Completing the square for a Morse-like well

(a) A particle on the line has H = −d²/dx² + V with V = e^(−4x) − 6e^(−x) (ħ²/2m = 1). E₀ is its lowest energy. Bound E₀ from below by factorizing H, and from above by a trial state.
(b) As in (a), with V = 4e^(−4x) − 6e^(−x).

Bounds are rounded outwards (lower ones down, upper ones up). Gaps, and the percentages by which bounds miss, come from the rounded numbers as printed.

(a) Put y = e^(−x) > 0, so that y′ = −y and V = y⁴ − 6y.

For real W(x), integrating ‖ψ′ + Wψ‖² by parts gives H = A†A + U, with A = d/dx + W and U = V + W′ − W². As A†A ≥ 0, E₀ ≥ inf U, and a number lies under U if the difference can be written with no negative term.

With W = ay², U = (1 − a²)y⁴ − 2ay² − 6y, and inf U is largest near a = −0.764. For W = −y²/2,
  W′ = y² and W² = y⁴/4
  U = 3y⁴/4 + y² − 6y
  U + 13/3 = 3y⁴/4 + y² − 6y + 13/3 = (y − 1)²(3y²/4 + 3y/2 + 1/4) + 3(y − 7/6)² ≥ 0
so E₀ ≥ −13/3 > −4.334.

With W = by + a, U = y⁴ − b²y² − (2ab + b + 6)y − a², and inf U is largest near a = 1.77 and b = −1.98. For W = 7/4 − 2y,
  W′ = 2y and W² = 4y² − 7y + 49/16
  U = y⁴ − 4y² + 3y − 49/16
  U + 19/6 = y⁴ − 4y² + 3y + 5/48 = (y − 7/6)²(y² + 7y/3 + 15/196) + y²/147 + y/378 ≥ 0
so E₀ ≥ −19/6 > −3.167.

Upper bound. The mean energy of any trial state is at least E₀. Take ψ = φ = y² e^(−5y/2), so that ψ′/φ = 5y/2 − 2. Averaging over the normalized φ², ⟨yⁿ⁺¹⟩/⟨yⁿ⟩ = (n + 4)/5, so ⟨y⟩ = 4/5, ⟨y²⟩ = 4/5 and ⟨y⁴⟩ = 168/125. Then
  kinetic = ⟨25y²/4 − 10y + 4⟩ = 5 − 8 + 4 = 1
  potential = ⟨y⁴ − 6y⟩ = 168/125 − 24/5 = −432/125
and E₀ ≤ 1 − 432/125 = −307/125 = −2.456.

A more flexible state does better. Take ψ = (1 − y/4)φ with φ = y² e^(−9y/4), so that ψ′/φ = −9y²/16 + 3y − 2. Averaging over the normalized φ², ⟨yⁿ⁺¹⟩/⟨yⁿ⟩ = 2(n + 4)/9, so ⟨y⟩ = 8/9, ⟨y²⟩ = 80/81, ⟨y³⟩ = 320/243, ⟨y⁴⟩ = 4480/2187, ⟨y⁵⟩ = 71680/19683 and ⟨y⁶⟩ = 143360/19683. Then
  norm = ⟨y²/16 − y/2 + 1⟩ = 5/81 − 4/9 + 1 = 50/81
  kinetic = ⟨81y⁴/256 − 27y³/8 + 45y²/4 − 12y + 4⟩ = 35/54 − 40/9 + 100/9 − 32/3 + 4 = 35/54
  potential = ⟨y⁶/16 − y⁵/2 + y⁴ − 3y³/8 + 3y² − 6y⟩ = 8960/19683 − 35840/19683 + 4480/2187 − 40/81 + 80/27 − 16/3 = −14312/6561
and E₀ ≤ (35/54 − 14312/6561)/(50/81) = −20119/8100 < −2.483.

So −3.167 ≤ E₀ ≤ −2.483, a gap of 27% of the binding energy. Numerically (uncertified) E₀ ≈ −2.5030. On the same scale the lower bounds −4.334 and −3.167 miss it by 73% and 27%, and the upper bounds −2.456 and −2.483 by 1.9% and 0.80%. In the numerical state, and for the last W, ⟨A†A⟩ makes up 17% of E₀ + 19/6 and ⟨U + 19/6⟩ the other 83%.

(b) Put y = e^(−x) > 0, so that y′ = −y and V = 4y⁴ − 6y.

With W = ay², U = (4 − a²)y⁴ − 2ay² − 6y, and inf U is largest near a = −1.92. For W = −2y²,
  W′ = 4y² and W² = 4y⁴
  U = 4y² − 6y
  U + 9/4 = 4y² − 6y + 9/4 = 4(y − 3/4)² ≥ 0
so E₀ ≥ −9/4 = −2.25.

With W = by + a, U = 4y⁴ − b²y² − (2ab + b + 6)y − a², and inf U is largest near a = 1.30 and b = −2.50. For W = 5/4 − 5y/2,
  W′ = 5y/2 and W² = 25y²/4 − 25y/4 + 25/16
  U = 4y⁴ − 25y²/4 + 11y/4 − 25/16
  U + 115/64 = 4y⁴ − 25y²/4 + 11y/4 + 15/64 = (y − 3/4)²(4y² + 6y + 5/12) + y²/12 ≥ 0
so E₀ ≥ −115/64 > −1.797.

With W = ky² + by + a, U = (4 − k²)y⁴ − 2bky³ − (2ak + b² + 2k)y² − (2ab + b + 6)y − a², and inf U is largest near a = 1.07, b = −1.54 and k = −1.46. For W = −29y²/20 − 31y/20 + 43/40,
  W′ = 29y²/10 + 31y/20 and W² = 841y⁴/400 + 899y³/200 − 143y²/200 − 1333y/400 + 1849/1600
  U = 759y⁴/400 − 899y³/200 + 723y²/200 − 447y/400 − 1849/1600
  U + 51/40 = (759/400)(y² − 899y/759 + 1/4)² + 509y²/121440 + y/160 + 1/1280 ≥ 0
so E₀ ≥ −51/40 = −1.275.

Upper bound. Take ψ = φ = y^(3/2) e^(−7y/2), so that ψ′/φ = 7y/2 − 3/2. Averaging over the normalized φ², ⟨yⁿ⁺¹⟩/⟨yⁿ⟩ = (n + 3)/7, so ⟨y⟩ = 3/7, ⟨y²⟩ = 12/49 and ⟨y⁴⟩ = 360/2401. Then
  kinetic = ⟨49y²/4 − 21y/2 + 9/4⟩ = 3 − 9/2 + 9/4 = 3/4
  potential = ⟨4y⁴ − 6y⟩ = 1440/2401 − 18/7 = −4734/2401
and E₀ ≤ 3/4 − 4734/2401 = −11733/9604 < −1.221.

So −1.275 ≤ E₀ ≤ −1.221, a gap of 4.3% of the binding energy. Numerically (uncertified) E₀ ≈ −1.2508. On the same scale the lower bounds −2.250, −1.797 and −1.275 miss it by 80%, 44% and 1.9%, and the upper by 2.4%. In the numerical state, and for the last W, ⟨A†A⟩ makes up 2% of E₀ + 51/40 and ⟨U + 51/40⟩ the other 98%.